Order of two Bloch levels at L in a hexagonal lattice with space group P6̄m2

A particle in the infinite continuum has H = −∇² + V, with

V = −0.1 C₁ + 0.05 C₂
C₁ = cos z
C₂ = [sin x − sin y − sin(x − y)] cos z

The coordinates are the phases bᵢ·r of the cell's reciprocal basis, so ∇² = ∂x² + ∂x∂y + ∂y² + 0.5∂z², with energies in units of ħ²b₁²/2m. Reciprocal vectors G = (h, j, l) have integer entries, and |G|² = h² + hj + j² + 0.5l².

At Bloch vector k = (1/2, 0, 1/2), sector A is odd under (x, y, z) → (x, x − y, z) and (x, y, −z). Sector B is even under (x, y, −z), and odd under (x, x − y, −z). Bound their lowest levels, E_A and E_B, and Δ = E_B − E_A.

Bounds are rounded outwards (lower ones down, upper ones up). Percentages, and bounds on Δ for this V, come from the printed numbers.

Term by term V ≥ −(0.1×1 + 0.05×3) = −0.25, and subdividing the cell proves V ≥ v = −0.23.

Sector A has symmetrized waves of kinetic energy 0.875, 1.875, 1.875, …, of which nine are needed.

function | kinetic energy t | mean square
f₁ = sin(x/2 − y) sin(z/2) | 0.875 | 1/4
f₂ = cos(3x/2 − y) sin(z/2) − cos(x/2 + y) sin(z/2) | 1.875 | 1/2
f₃ = sin(x/2 − y) sin(3z/2) | 1.875 | 1/4
f₄ = cos(3x/2 − y) sin(3z/2) − cos(x/2 + y) sin(3z/2) | 2.875 | 1/2
f₅ = cos(3x/2 − 2y) sin(z/2) − cos(x/2 − 2y) sin(z/2) | 3.375 | 1/2
f₆ = sin(x/2 − y) sin(5z/2) | 3.875 | 1/4
f₇ = cos(3x/2 − 2y) sin(3z/2) − cos(x/2 − 2y) sin(3z/2) | 4.375 | 1/2
f₈ = cos(3x/2 − y) sin(5z/2) − cos(x/2 + y) sin(5z/2) | 4.875 | 1/2
f₉ = cos(3x/2 − 2y) sin(5z/2) − cos(x/2 − 2y) sin(5z/2) | 6.375 | 1/2

C₁f₁ = −(1/2) f₁ + (1/2) f₃
C₂f₁ = (1/4) f₂ − (1/4) f₄ − (1/4) f₅ + (1/4) f₇
Vf₁ = 0.05 f₁ + 0.0125 f₂ − 0.05 f₃ − 0.0125 f₄ − 0.0125 f₅ + 0.0125 f₇
C₁f₃ = (1/2) f₁ + (1/2) f₆
C₂f₃ = −(1/4) f₂ + (1/4) f₅ − (1/4) f₈ + (1/4) f₉
Vf₃ = −0.05 f₁ − 0.0125 f₂ + 0.0125 f₅ − 0.05 f₆ − 0.0125 f₈ + 0.0125 f₉

So f₁ has energy θ = 0.875 + 0.05 = 0.925, and squared couplings (after normalization) w₂ = 0.0125²×2 = 0.0003125, w₃ = 0.05² = 0.0025, w₄ = 0.0125²×2 = 0.0003125, w₅ = 0.0125²×2 = 0.0003125 and w₇ = 0.0125²×2 = 0.0003125. Orthogonal to f₁ and f₃, H ≥ t + v ≥ 1.875 − 0.23 = 1.645. So E = 0.9215 is a lower bound if the Schur complement of H − E on f₁ and f₃ is nonnegative. Each other function lowers that by at most the product of its couplings over t + v − E, which leaves 1/4 × [[a, b], [b, c]], with
a = 0.0035 − 0.0003125/0.7235 − 0.0003125/1.7235 − 0.0003125/2.2235 − 0.0003125/3.2235 ≥ 0.00264
c = 0.9535 − 0.0003125/0.7235 − 0.0003125/2.2235 − 0.0025/2.7235 − 0.0003125/3.7235 − 0.0003125/5.2235 ≥ 0.95186
|b| = |−0.05 + 0.0003125/0.7235 + 0.0003125/2.2235| ≤ 0.04943
As a > 0 and ac ≥ b², E_A ≥ 0.9215. From above, f₁ + u f₃ has energy (0.925 − 0.1 u + 1.875 u²)/(1 + u²), and u = 0.052 gives E_A ≤ 0.9224.

Sector B starts at t = 0.875, 1.875, 1.875, …, of which nine are needed.

function | t | mean square
g₁ = sin(x/2 − y) cos(z/2) | 0.875 | 1/4
g₂ = cos(3x/2 − y) cos(z/2) − cos(x/2 + y) cos(z/2) | 1.875 | 1/2
g₃ = sin(x/2 − y) cos(3z/2) | 1.875 | 1/4
g₄ = cos(3x/2 − y) cos(3z/2) − cos(x/2 + y) cos(3z/2) | 2.875 | 1/2
g₅ = cos(3x/2 − 2y) cos(z/2) − cos(x/2 − 2y) cos(z/2) | 3.375 | 1/2
g₆ = sin(x/2 − y) cos(5z/2) | 3.875 | 1/4
g₇ = cos(3x/2 − 2y) cos(3z/2) − cos(x/2 − 2y) cos(3z/2) | 4.375 | 1/2
g₈ = cos(3x/2 − y) cos(5z/2) − cos(x/2 + y) cos(5z/2) | 4.875 | 1/2
g₉ = cos(3x/2 − 2y) cos(5z/2) − cos(x/2 − 2y) cos(5z/2) | 6.375 | 1/2

C₁g₁ = (1/2) g₁ + (1/2) g₃
C₂g₁ = −(1/4) g₂ − (1/4) g₄ + (1/4) g₅ + (1/4) g₇
Vg₁ = −0.05 g₁ − 0.0125 g₂ − 0.05 g₃ − 0.0125 g₄ + 0.0125 g₅ + 0.0125 g₇
C₁g₃ = (1/2) g₁ + (1/2) g₆
C₂g₃ = −(1/4) g₂ + (1/4) g₅ − (1/4) g₈ + (1/4) g₉
Vg₃ = −0.05 g₁ − 0.0125 g₂ + 0.0125 g₅ − 0.05 g₆ − 0.0125 g₈ + 0.0125 g₉

Here θ = 0.875 − 0.05 = 0.825, and w₂ = 0.0125²×2 = 0.0003125, w₃ = 0.05² = 0.0025, w₄ = 0.0125²×2 = 0.0003125, w₅ = 0.0125²×2 = 0.0003125 and w₇ = 0.0125²×2 = 0.0003125. Keeping g₁ and g₃, with E = 0.8217 below 1.875 − 0.23:
a = 0.0033 − 0.0003125/0.8233 − 0.0003125/1.8233 − 0.0003125/2.3233 − 0.0003125/3.3233 ≥ 0.00252
c = 1.0533 − 0.0003125/0.8233 − 0.0003125/2.3233 − 0.0025/2.8233 − 0.0003125/3.8233 − 0.0003125/5.3233 ≥ 1.05175
|b| = |−0.05 − 0.0003125/0.8233 − 0.0003125/2.3233| ≤ 0.05052
As a > 0 and ac ≥ b², E_B ≥ 0.8217. From above, g₁ + u g₃ has energy (0.825 − 0.1 u + 1.875 u²)/(1 + u²), and u = 0.048 gives E_B ≤ 0.8227.

So far −0.1007 ≤ Δ ≤ −0.0988, which already puts B lower. Now let P project on a sector's n functions of least kinetic energy, listed above or not. Ritz's upper bound ignores the rest. Schur's lower bound keeps the couplings to them, but lowers V to −0.23 among them. Aronszajn's lowers W = V + 0.23 ≥ 0 to WP(PWP)⁻¹PW, and also bounds the second level, which Temple's inequality needs.

sector | n | Ritz (upper) | Schur | Aronszajn | Temple | (upper − best lower)/splitting | time
A | 1 | 0.9250 | 0.9206 | 0.9207 | 0.9197 | 4.3% | 4 ms
A | 4 | 0.92210 | 0.92170 | 0.92170 | 0.92116 | 0.40% | 4 ms
A | 9 | 0.921838 | 0.921743 | 0.921743 | 0.921516 | 0.095% | 4 ms
A | 23 | 0.92174925 | 0.92174922 | 0.92174922 | 0.92174909 | 3.0×10⁻⁵% | 5 ms
B | 1 | 0.8250 | 0.8211 | 0.8212 | 0.8204 | 3.8% | 4 ms
B | 4 | 0.82229 | 0.82185 | 0.82185 | 0.82127 | 0.44% | 4 ms
B | 9 | 0.821976 | 0.821877 | 0.821877 | 0.821645 | 0.099% | 4 ms
B | 23 | 0.82188345 | 0.82188342 | 0.82188342 | 0.82188328 | 3.0×10⁻⁵% | 5 ms

Hence −0.09986583 ≤ Δ ≤ −0.09986577, and B is lower.

First-order perturbation theory gives Δ = −0.1. Second order gives 0.925 − 0.0028125/1 − 0.0003125/2 − 0.0003125/2.5 − 0.0003125/3.5 ≈ 0.921817 for A, which is provably too high, by about 0.068% of |Δ|. For B it gives 0.825 − 0.0028125/1 − 0.0003125/2 − 0.0003125/2.5 − 0.0003125/3.5 ≈ 0.821817, which is provably too low, by about 0.067% of |Δ|.

By Hellmann–Feynman, ⟨C⟩ is a level's slope in that term's amplitude. The means in the converged states are uncertified, and the last column is proved.

term | mean in f₁ | in state A | in g₁ | in state B | Δ without the term
C₁ | −1/2 | −0.45 | 1/2 | 0.55 | [−0.000001, 0.000001]
C₂ | 0 | −0.02 | 0 | −0.03 | [−0.0998, −0.0997]